The saturation field of the spin-(½, 3/2) XXZ two-leg ladder with single-ion anisotropy

Each cell n ∈ ℤ has spins aₙ and bₙ of lengths ½ and 3/2 (ħ = 1), and

H = H₀ − h Sᶻ_total, with H₀ = Σₙ [−(aˣₙaˣₙ₊₁ + aʸₙaʸₙ₊₁) − (bˣₙbˣₙ₊₁ + bʸₙbʸₙ₊₁) − 3 (aᶻₙaᶻₙ₊₁ + bᶻₙbᶻₙ₊₁) + 0.5 [aˣₙbˣₙ + aʸₙbʸₙ + (bᶻₙ)²] + 1.5 aᶻₙbᶻₙ].

Bracket h_sat, the least h at which the polarized state is a ground state.

Bounds, and their ratios to the one-magnon threshold h₁, are rounded outwards (lower ones down, upper ones up), sometimes with a tiny safety margin, but values after ≈ are rounded to the nearest. Those ratios and the excesses come from the printed numbers.

The polarized state has ⟨H₀⟩ = −3 × 1/4 − 3 × 9/4 + 1.5 × 3/4 + 0.5 × 9/4 = −5.25 per cell. A magnon (one spin lowered by a step) of momentum k costs an eigenvalue of h + T, where the Hermitian matrix T has

T_aa = 0.75 − cos k, T_bb = 7.25 − 3 cos k, T_ab = 0.25√3.

With u = cos k, det(h + T) = h² − 4uh + 8h + 3u² − 9.5u + 5.25. This is h² + 4h − 1.25 at k = 0 and h² + 12h + 17.75 at k = π. Over all k, the largest root in h occurs at k = 0. Below it a magnon lowers the energy, so h_sat ≥ h₁ = (−4 + √21)/2 ≈ 0.29129.

For each spin let ν = s − Sᶻ and β = S⁺/√(2s). Then, summing the quadratic form over sites, H = const + β†(h + T)β + V, with

V = Σₙ [−3 [ν(aₙ)ν(aₙ₊₁) + ν(bₙ)ν(bₙ₊₁)] + 1.5 ν(aₙ)ν(bₙ) + (h + 8.75) ν(bₙ)(ν(bₙ) − 1)/3].

Magnons attract through ν(aₙ)ν(aₙ₊₁) and ν(bₙ)ν(bₙ₊₁), so h₁ might not suffice.

N magnons that change H₀ by E prove h_sat ≥ −E/N. A site named twice is lowered twice. On Bloch sums of the magnon pairs a₁a₂, a₁a₃, a₁a₄ and b₁a₂ with momentum 0, H₀ changes by [[−1.5, −1, 0, 0.25√3], [−1, 1.5, −1, 0], [0, −1, 1.5, 0], [0.25√3, 0, 0, 8]], with lowest level at most −1.8470, so h_sat ≥ 0.9235, above h₁. Each row below limits the span from the first magnon to the last, in sites ordered a₁, b₁, a₂, …, which cramps the larger N.

N | greatest span | states | momentum | mean span | h_sat ≥ | above h₁?
2 | 48 | 97 | 0 | 2.3 | 0.94138 | yes
3 | 24 | 601 | 0 | 4.2 | 1.33720 | yes
4 | 12 | 668 | 0 | 6.1 | 1.56317 | yes
5 | 8 | 496 | 0 | 8.0 | 1.66346 | yes
6 | 6 | 269 | 0 | 6.0 | −1.02027 | no

The five magnons favour a₁a₂a₃a₄a₅ (99%), with the rest spread over other configurations. A matrix-product state of bond dimension 16 has ⟨H₀⟩ ≤ −7.515727 and ⟨Sᶻ⟩ ≥ 0.999999 per cell, which gives h_sat ≥ (−5.25 + 7.515727)/(2 − 0.999999) ≥ 2.26572.

From above, H is the sum of the translates of

K = −(aˣ₁aˣ₂ + aʸ₁aʸ₂) − (bˣ₁bˣ₂ + bʸ₁bʸ₂) − 3 (aᶻ₁aᶻ₂ + bᶻ₁bᶻ₂) + (1/4) [aˣ₁bˣ₁ + aʸ₁bʸ₁ + aˣ₂bˣ₂ + aʸ₂bʸ₂ + (bᶻ₁)² + (bᶻ₂)²] + (3/4) (aᶻ₁bᶻ₁ + aᶻ₂bᶻ₂) − h[(1/2) (aᶻ₁ + aᶻ₂ + bᶻ₁ + bᶻ₂)],

whose polarized state lies below all its states with 1, 2, 3 and 4 magnons beyond h ≈ 0.291, 2.26651, −0.396 and −1.067 respectively (no larger number needs more than the highest of these), so h_sat ≤ 2.26652. Longer runs of sites, and added terms that cancel between translates, give these upper bounds:

best cluster tried of each length | equal shares | best terms added | excess over 2.26572 | time
a₁…b₂ | 2.26652 | 2.26652 | 0.035% | 0.08 s
a₁…a₃ | 2.329 | 2.26584 | 0.0053% | 0.1 s
a₁…b₃ | 2.2676 | 2.26584 | 0.0053% | 0.5 s
a₁…a₄ | 2.389 | 2.26575 | 0.0013% | 2 s

So 2.26572 ≤ h_sat ≤ 2.26575, which is 7.7 to 7.8 times h₁. The lower bound comes from the matrix-product state, and the upper from the row a₁…a₄, by separate certificates that are not printed.

With coupling g on (bᶻₙ)², and 2, 3 and 4 magnons kept within spans of only 32, 16 and 10 sites, which can understate or hide their binding:

g | h₁ | reached at | from 2 to 4 magnons | best upper bound on a₁…b₃
0.25 | (−9 + √103)/4 ≈ 0.2872 | k = 0 | 1.5620 (N = 4) | 2.2652
0.75 | (−7 + √67)/4 ≈ 0.2963 | k = 0 | 1.5640 (N = 4) | 2.2666
1 | (−3 + √13)/2 ≈ 0.3028 | k = 0 | 1.5653 (N = 4) | 2.2674
1.5 | (−2 + √7)/2 ≈ 0.3229 | k = 0 | 1.5684 (N = 4) | 2.2694
2 | (−1 + √3)/2 ≈ 0.3660 | k = 0 | 1.5726 (N = 4) | 2.2718